Two-electron density-matrix bounds for LiS, (7e, 8o)

The bond length is set to 2.14 Å. H is the Coulomb Hamiltonian of 7 electrons in the 8 natural orbitals of a ²B₁ CASSCF/def2-SVP solution, with 6 inner orbitals (4 a₁, 1 b₁, 1 b₂) kept full. This finite model is defined by its integrals in double precision, and its lower bounds say nothing about the continuum.

Orbitals (C2v labels; main atomic weights; outer means beyond the valence shells):
1 (a₁): σ on S; S 3s 77%, S 3p 14%
2 (b₂): S 3pπ
3 (a₁): σ on S; S 3p 79%, S 3s 19%
4 (b₁): S 3pπ
5 (a₁): outer S dσ
6 (b₂), 7 (b₁): outer S dπ
8 (a₁): outer S dδ

The determinant Φ with occupations |22210000⟩ and unpaired spins up lies at −404.8596 hartree. E is H's lowest doublet eigenvalue, in millihartree (mEh) from there, and −E will be called the correlation energy. How closely does each positivity condition bound E, and what does it forbid?

Energy bounds are rounded outwards (lower ones down, upper ones up). The gaps and percentages that follow come from the printed numbers, and are rounded down where marked ≥.

⟨H⟩ is linear in the one- and two-electron density matrices (the moments), so its minimum under conditions that every state obeys is a lower bound, here certified in interval arithmetic. The minimizing moments are called the optimum. With annihilators a, occupations n = a†a and their total N, ⟨B†B⟩ ≥ 0 for any linear combination B of monomials aa (D), a†a† (Q) or a†a (G). For aaa (T1) or a†aa (T2), the three-electron terms cancel in ⟨B†B + BB†⟩ ≥ 0. With S_z = S = 1/2, the sum rules are ⟨X(N↑ − 4)⟩ = ⟨X(N↓ − 3)⟩ = ⟨XS₊⟩ = 0 for X = 1 or a†a. They fix 6 ↑↑, 12 ↑↓ and 3 ↓↓ electron pairs, and 6, 20 and 10 hole pairs. The 876 distinct moments fill blocks of these sizes.
operators | A₁ | A₂ | B₁ | B₂
D, Q, ΔS_z = 0 | 24 | 8 | 16 | 16
D, Q, ΔS_z = ±1 | 8 | 4 | 8 | 8
G, ΔS_z = 0 | 48 | 16 | 32 | 32
G, ΔS_z = ±1 | 24 | 8 | 16 | 16
T1, ΔS_z = ±1/2 | 64 | 48 | 56 | 56
T1, ΔS_z = ±3/2 | 12 | 16 | 14 | 14
T2, ΔS_z = ±1/2 | 224 | 144 | 184 | 184
T2, ΔS_z = ±3/2 | 64 | 48 | 56 | 56

H couples Φ by V = 129 mEh to a function with occupations |21111100⟩ that lies Δ = 1799 above it, so those two alone reach about Δ/2 − √(V² + Δ²/4) = −9.2. Full CI (588 ²B₁ functions) gives a state Ψ with the leading weights |22210000⟩ 0.969, |21111100⟩ 0.0037, |12210001⟩ 0.0030, |22012000⟩ 0.0028, |12120010⟩ 0.0022, |21110101⟩ 0.0021 and occupations 1.990, 1.984, 1.973, 1.000, 0.015, 0.015, 0.012, 0.011. Another doublet lies only about 13 mEh higher, so an optimum may resemble a mixture of states more than Ψ. Ψ proves E ≤ −58.570 and is numerically exact, so a lower bound's gap to that is its own slack. Among cheaper upper bounds, CISD (78 functions) gives −57.22, CISDT (248 functions) gives −57.99 and CISDTQ (460 functions) gives −58.562, with excitations counted by orbital occupations.

In the ladder, Pauli caps each spin orbital at one electron. An eigenvalue is the least value of a condition's mean square over B with coefficients of norm 1, and the last column has those below −10⁻⁵ of the next two conditions, at each optimum.
conditions | E ≥ | gap | gap over −E | seconds | eigenvalues
D | −2426 | 2367.43 | 4042% | 0.5 | Q −2.0, G −6.9
D+Pauli | −1532 | 1473.43 | 2516% | 0.5 | Q −1.0, G −2.7
DQ | −323 | 264.43 | 451% | 0.6 | G −0.47, T1 −0.14
DG | −81.7 | 23.13 | 39% | 0.8 | Q −0.014, T1 −0.015
DQG | −75.96 | 17.39 | 30% | 0.8 | T1 −0.0067, T2 −0.011
DQG+T1 | −65.99 | 7.42 | 13% | 1.4 | T2 −0.0032
DQG+T2 | −58.776 | 0.206 | 0.35% | 8.5 | –
DQG+T1+T2 | −58.776 | 0.206 | 0.35% | 12 | –

D alone lets orbital 1 [σ on S] hold 3.25 electrons, and Pauli closes 38% of the D gap.

The D+Pauli optimum violates Q, for example on orbitals 1, 3 [σ on S]. Take B₁ = a†₁↑a†₁↓ and B₂ = a†₃↑a†₃↓.
rounded mean of | Ψ | D+Pauli
B₁†B₁ = (1−n₁↑)(1−n₁↓) = 1 − n₁↑ − n₁↓ + n₁↑n₁↓ | 0.002 | 0.067
B₂†B₂ = (1−n₃↑)(1−n₃↓) = 1 − n₃↑ − n₃↓ + n₃↑n₃↓ | 0.007 | 0.028
B₁†B₂ = a₁↓a₁↑a†₃↑a†₃↓ = a†₃↑a†₃↓a₁↓a₁↑ | 0.002 | −1.042
In the last column the cross term's size exceeds the Cauchy–Schwarz limit √(0.067×0.028) = 0.043. For B = B₁ + B₂, ⟨B†B⟩ = 0.067 + 0.028 − 2×1.042 = −1.989, against 0.013 in Ψ. In all, Q closes 82% of the D+Pauli gap. Imposing this 2×2 block alone gives E ≥ −1468, or 5.3% of the gain from Q. All of Q on these 2 orbitals gives E ≥ −1355, or 15% of that gain.

The DQ optimum violates G, for example on orbitals 5 [outer S dσ] and 6 [outer S dπ]. Take B₁ = a†₅↓a₆↓ and B₂ = a†₆↑a₅↑.
rounded mean of | Ψ | DQ
B₁†B₁ = (1−n₅↓)n₆↓ = n₆↓ − n₅↓n₆↓ | 0.006 | 0.001
B₂†B₂ = n₅↑(1−n₆↑) = n₅↑ − n₅↑n₆↑ | 0.007 | 0.000
B₁†B₂ = a†₆↓a₅↓a†₆↑a₅↑ = a†₆↑a†₆↓a₅↓a₅↑ | 0.003 | 0.047
In the last column B₂ has a mean square of about zero, which by Cauchy–Schwarz leaves no room for such a cross term. For B = B₁ − B₂, ⟨B†B⟩ = 0.001 + 0.000 − 2×0.047 = −0.093, against 0.007 in Ψ. In all, G closes 93% of the DQ gap. Imposing this 2×2 block alone gives E ≥ −319, or 1.6% of the gain from G. All of G on these 2 orbitals gives E ≥ −313, or 4.0% of that gain.

The DG optimum violates Q, for example on orbitals 2, 4 [S 3pπ]. Take B₁ = a†₂↑a†₂↓ and B₂ = a†₄↑a†₄↓.
rounded mean of | Ψ | DG
B₁†B₁ = (1−n₂↑)(1−n₂↓) = 1 − n₂↑ − n₂↓ + n₂↑n₂↓ | 0.0041 | 0.0045
B₂†B₂ = (1−n₄↑)(1−n₄↓) = 1 − n₄↑ − n₄↓ + n₄↑n₄↓ | 0.0042 | 0.0038
B₁†B₂ = a₂↓a₂↑a†₄↑a†₄↓ = a†₄↑a†₄↓a₂↓a₂↑ | 0.0000 | −0.0051
In the last column the cross term's size exceeds the Cauchy–Schwarz limit √(0.0045×0.0038) = 0.0041. For B = B₁ + B₂, ⟨B†B⟩ = 0.0045 + 0.0038 − 2×0.0051 = −0.0019, against 0.0083 in Ψ. In all, Q closes 25% of the DG gap. Imposing this 2×2 block alone gains next to nothing. All of Q on these 2 orbitals gains next to nothing.

The DQG optimum violates T1, for example on orbitals 2, 4 [S 3pπ] and 8 [outer S dδ]. For B = a₈↑a₄↑a₂↑ (braces are anticommutators), {B†, B} = n₂↑n₄↑n₈↑ + (1−n₂↑)(1−n₄↑)(1−n₈↑) = 1 − n₂↑ − n₄↑ − n₈↑ + n₂↑n₄↑ + n₂↑n₈↑ + n₄↑n₈↑ has the mean 0.002 in Ψ, but −0.003 in that optimum. In all, T1 closes 57% of the DQG gap. Imposing this inequality alone gives E ≥ −75.79, or 1.7% of the gain from T1. All of T1 on these 3 orbitals gives E ≥ −75.79, or 1.7% of that gain.

The DQG optimum violates T2, for example on orbitals 1, 3 [σ on S] and 8 [outer S dδ]. Take B₁ = a†₃↑a₈↑a₃↓ and B₂ = a†₃↑a₈↑a₁↓.
rounded mean of | Ψ | DQG
{B₁†, B₁} = (1−n₃↑)n₃↓n₈↑ + n₃↑(1−n₃↓)(1−n₈↑) = n₃↑ − n₃↑n₃↓ − n₃↑n₈↑ + n₃↓n₈↑ | 0.0049 | 0.0129
{B₂†, B₂} = n₁↓(1−n₃↑)n₈↑ + (1−n₁↓)n₃↑(1−n₈↑) | 0.0043 | 0.0012
{B₁†, B₂} = [(1−n₃↑)n₈↑ − n₃↑(1−n₈↑)]a†₃↓a₁↓ = −(n₃↑ − n₈↑)a†₃↓a₁↓ | 0.0006 | 0.0076
In the last column the cross term's size exceeds the Cauchy–Schwarz limit √(0.0129×0.0012) = 0.0039. For B = B₁ − 2B₂, ⟨B†B + BB†⟩ = 0.0129 + 4×0.0012 − 4×0.0076 = −0.0127, against 0.0197 in Ψ. In all, T2 closes 99% of the DQG gap. Imposing this 2×2 block alone gives E ≥ −75.75, or 1.2% of the gain from T2. All of T2 on these 3 orbitals gives E ≥ −74.97, or 5.8% of that gain.

T2 closes 97% of the DQG+T1 gap. Its eigenvalue −0.0032 at that optimum belongs to B = 0.74 a†₃↑a₈↑a₁↓ − 0.44 a†₃↑a₈↑a₃↓ + 0.17 a†₇↑a₈↑a₄↓ + 0.14 a†₁↑a₈↑a₁↓ + 0.14 a†₃↓a₈↓a₁↓ + …

The optima's moments, here and above, are uncertified. In this selection, n with no arrow counts both spins.
rounded mean of | Ψ | DQG+T1+T2 | DQG+T1 | DQG | DQ
n₁ | 1.990 | 1.989 | 1.986 | 1.981 | 1.894
n₂ | 1.984 | 1.982 | 1.842 | 1.740 | 1.568
n₃ | 1.973 | 1.973 | 1.965 | 1.959 | 1.706
n₄ | 1.000 | 1.002 | 1.144 | 1.247 | 1.484
n₅ | 0.015 | 0.015 | 0.018 | 0.020 | 0.095
n₆ | 0.015 | 0.015 | 0.017 | 0.020 | 0.097
n₇ | 0.012 | 0.012 | 0.015 | 0.018 | 0.093
n₈ | 0.011 | 0.011 | 0.013 | 0.016 | 0.064
a†₅↑a†₅↓a₃↓a₃↑ | −0.052 | −0.052 | −0.062 | −0.057 | −0.193
a†₇↑a†₇↓a₃↓a₃↑ | −0.041 | −0.041 | −0.046 | −0.049 | −0.124
a†₆↑a†₆↓a₂↓a₂↑ | −0.041 | −0.041 | −0.042 | −0.041 | −0.161

So −58.776 ≤ E ≤ −58.570. CISD provably holds at least 57.22/75.96 ≥ 75.3% of the correlation energy by DQG, and 57.22/58.776 ≥ 97.3% by DQG+T1+T2.